16 spin-polarized electrons on Haldane's sphere at 2l = 29 with Coulomb repulsion in the n = 1 level

N = 16 spin-polarized electrons share the 30 orbitals of one Landau level on a sphere, a finite shell with l = 29/2. That is the value 2l = 2 N − 3 of the Moore–Read ν = 1/2 state. With n_m the number of pairs of angular momentum 2l − m (m odd), and Haldane's pseudopotentials V_m as coefficients,
H = 0.4554 n₁ + 0.3546 n₃ + 0.2657 n₅ + 0.2256 n₇ + 0.2016 n₉ + 0.1854 n₁₁ + 0.1738 n₁₃ + 0.1651 n₁₅ + 0.1586 n₁₇ + 0.1536 n₁₉ + 0.1498 n₂₁ + 0.147 n₂₃ + 0.145 n₂₅ + 0.1438 n₂₇ + 0.1433 n₂₉.
These are the rounded values for 1/r (in units of e²/εℓ) in the n = 1 Landau level, with r the chord in magnetic lengths ℓ and radius √(27/2). There is no neutralizing background. Bound the ground-state energy E.

Bounds are rounded outwards (lower ones down, upper ones up), and the certificate's constant down. Gaps come from the printed numbers.

The 15 numbers n_m ≥ 0 sum to 120. Spread evenly over the pair states they give 29.624, the mean energy of all 1.4×10⁸ states. The occupations 111000000011111111110000000111 of the L_z orbitals give E ≤ 28.686. An unrestricted determinant (0.6 s) gives E ≤ 28.639. Gaps to the best upper bound are given as shares of the 0.985 gained below that mean.

Minimizing ⟨H⟩ over mean n_m, under conditions that every state obeys, bounds E from below. The rank-k density multipole has the square G_k = 16 + 2 Σ R_k(m) n_m ≥ 0, where the 6j symbol in R_k(m) = 30(−1)^m{29/2 29/2 29−m; 29/2 29/2 k} makes it a polynomial in x = (29 − m)(30 − m)/449.5 − 1: R₁ = x, R₂ = (2697 x² + 6 x − 899)/1792. The 14 holes form h_m = n_m − (1/15) w_m ≥ 0 pairs in a channel of w_m states, so n₁ ≥ 19/5, n₃ ≥ 53/15, n₅ ≥ 49/15 and so on.
With G₁ alone, the minimum 24.180 has n₉ ≈ 119.28 and n₁₁ = 28/39, where R₁ ≈ −0.066, −0.239 and G₁ = 0. Dually, with rounded multipliers, every V_m ≥ 0.2077 + 0.0934 R₁, and Σ R_k n_m ≥ −8, so E ≥ 120·0.2077 − 8·0.0934 ≥ 24.176.
With G₁ and G₂ alone, the minimum 26.506 has n₅ ≈ 45.23, n₇ ≈ 45.87 and n₂₉ ≈ 28.91, where R₂ ≈ −0.332, −0.477, 1.000 and G₁ = G₂ = 0. Dually, again with rounded multipliers, every V_m ≥ 0.2348 + 0.1506 R₁ + 0.0591 R₂, so E ≥ 120·0.2348 − 8·0.2097 ≥ 26.498.
With G₁, …, G₃ alone, the minimum 27.855 has n₁ ≈ 8.63, n₅ ≈ 58.45, n₁₅ ≈ 0.170 and n₁₇ ≈ 52.75, where R₃ ≈ 0.115, −0.415, 0.425, 0.288 and G₁ = G₂ = G₃ = 0.
With G₁, …, G₄ alone, the minimum 28.009 has n₁ ≈ 10.96, n₅ ≈ 51.12, n₁₃ ≈ 7.92, n₁₅ ≈ 41.04 and n₂₉ ≈ 8.96, where R₄ ≈ −0.194, −0.006, −0.096, −0.335, 1.000 and G₁ = G₂ = G₃ = G₄ = 0.
Each row gives the bound, and the multipole that its minimum violates most, both from unrounded n_m.
conditions | E ≥ | gap | worst multipole | time
G_k, k ≤ 1 | 24.180 | 453% | G₂ = −103 | <1 ms
G_k, k ≤ 2 | 26.506 | 217% | G₃ = −97 | 1 ms
G_k, k ≤ 3 | 27.855 | 80% | G₁₅ = −40 | 2 ms
G_k, k ≤ 4 | 28.009 | 64% | G₇ = −44 | 3 ms
G_k, k ≤ 5 | 28.009 | 64% | G₇ = −44 | 3 ms
G_k, k ≤ 6 | 28.009 | 64% | G₇ = −44 | 3 ms
G_k, k ≤ 8 | 28.038 | 61% | G₉ = −38 | 5 ms
G_k, k ≤ 10 | 28.108 | 54% | G₁₆ = −9.3 | 7 ms
G_k, k ≤ 12 | 28.108 | 54% | G₁₆ = −9.3 | 8 ms
G_k, k ≤ 16 | 28.133 | 51% | G₂₀ = −0.065 | 10 ms
G_k, k ≤ 20 | 28.133 | 51% | all ≥ 0 | 20 ms
all G_k, holes | 28.148 | 50% | all ≥ 0 | 40 ms
Onsager's choice, subtracting the potential's own multipole expansion, gives 26.780 (gap 189%).

A rounded certificate for the full linear program subtracts
0.09447 G₁ + 0.05085 G₂ + 0.01991 G₃ + 0.00586 G₇ + 0.00319 G₈ + 0.00311 G₉ + 0.00113 G₁₄ + 0.00055 G₁₅ + 0.00138 G₁₆ + 0.00052 G₂₇ + 0.00341 h₃ + 0.00858 h₂₅ + 0.01858 h₂₇ + 0.02056 h₂₉
from H, leaving the constant −2.870760 and pair energies ≥ 0.258480. So E ≥ 120·0.258480 − 2.870760 ≥ 28.146. The best trial state's excess of 0.493 over that sits, by unrounded values, in G₂ (24%), G₁ (17%), G₃ (16%), G₇ (9%), G₉ (6%) and h₃ (6%), with the other 22% in smaller terms. The unrounded certificate, which isn't printed, proves the stronger 28.148.

For cubic O, O†O + OO† has no three-body part, so it constrains the n_m too. Its positivity for O = a†a†a† (T1: 39 blocks up to 5×5, 0.1 s) gives 28.272 (gap 37%). Adding O = a†a†a (T2: 43 blocks up to 15×15, 0.3 s) gives 28.367 (gap 28%). In all, 28.367 ≤ E ≤ 28.639, with the lower bound from the run with T2, whose own certificate isn't printed.

The mean n_m for m ≤ 19 at each optimum, and the structure factor from all the unrounded n_m (uncertified):
m | x | spread evenly | linear program | + T1, T2 | best trial
1 | 0.81 | 15.72 | 12.38 | 11.46 | 12.82
3 | 0.56 | 14.62 | 3.53 | 10.42 | 12.04
5 | 0.33 | 13.52 | 30.72 | 20.43 | 14.95
7 | 0.13 | 12.41 | 12.32 | 15.31 | 15.21
9 | −0.07 | 11.31 | 13.02 | 10.94 | 12.94
11 | −0.24 | 10.21 | 4.76 | 8.21 | 10.32
13 | −0.39 | 9.10 | 5.01 | 7.39 | 8.50
15 | −0.53 | 8.00 | 6.70 | 7.71 | 7.25
17 | −0.65 | 6.90 | 8.71 | 8.00 | 6.41
19 | −0.76 | 5.79 | 10.60 | 7.33 | 5.67
G_k/16 for k = 1, …, 12, linear program: 0, 0, 0, 0.46, 2.58, 0.11, 0, 0, 0, 1.21, 1.37, 1.59.
+ T1, T2: 0.00, 0.04, 0.12, 0.64, 1.52, 0.51, 0.35, 0.37, 0.57, 0.78, 0.87, 0.78.
Best trial: 0.06, 0.14, 0.25, 1.01, 0.73, 0.46, 0.48, 0.54, 0.61, 0.60, 0.62, 0.60.

Adding ⟨H⟩ ≤ 28.639 and extremizing each quantity proves that every ground state has 7.17 ≤ ⟨n₁⟩ ≤ 15.62, 7.14 ≤ ⟨n₃⟩ ≤ 23.90, 1.57 ≤ ⟨G₄⟩ ≤ 30.11 and G₁ ≤ 2.97. As L(L + 1) = 224.75 G₁, its angular momentum is L ≤ 25, out of a possible 112.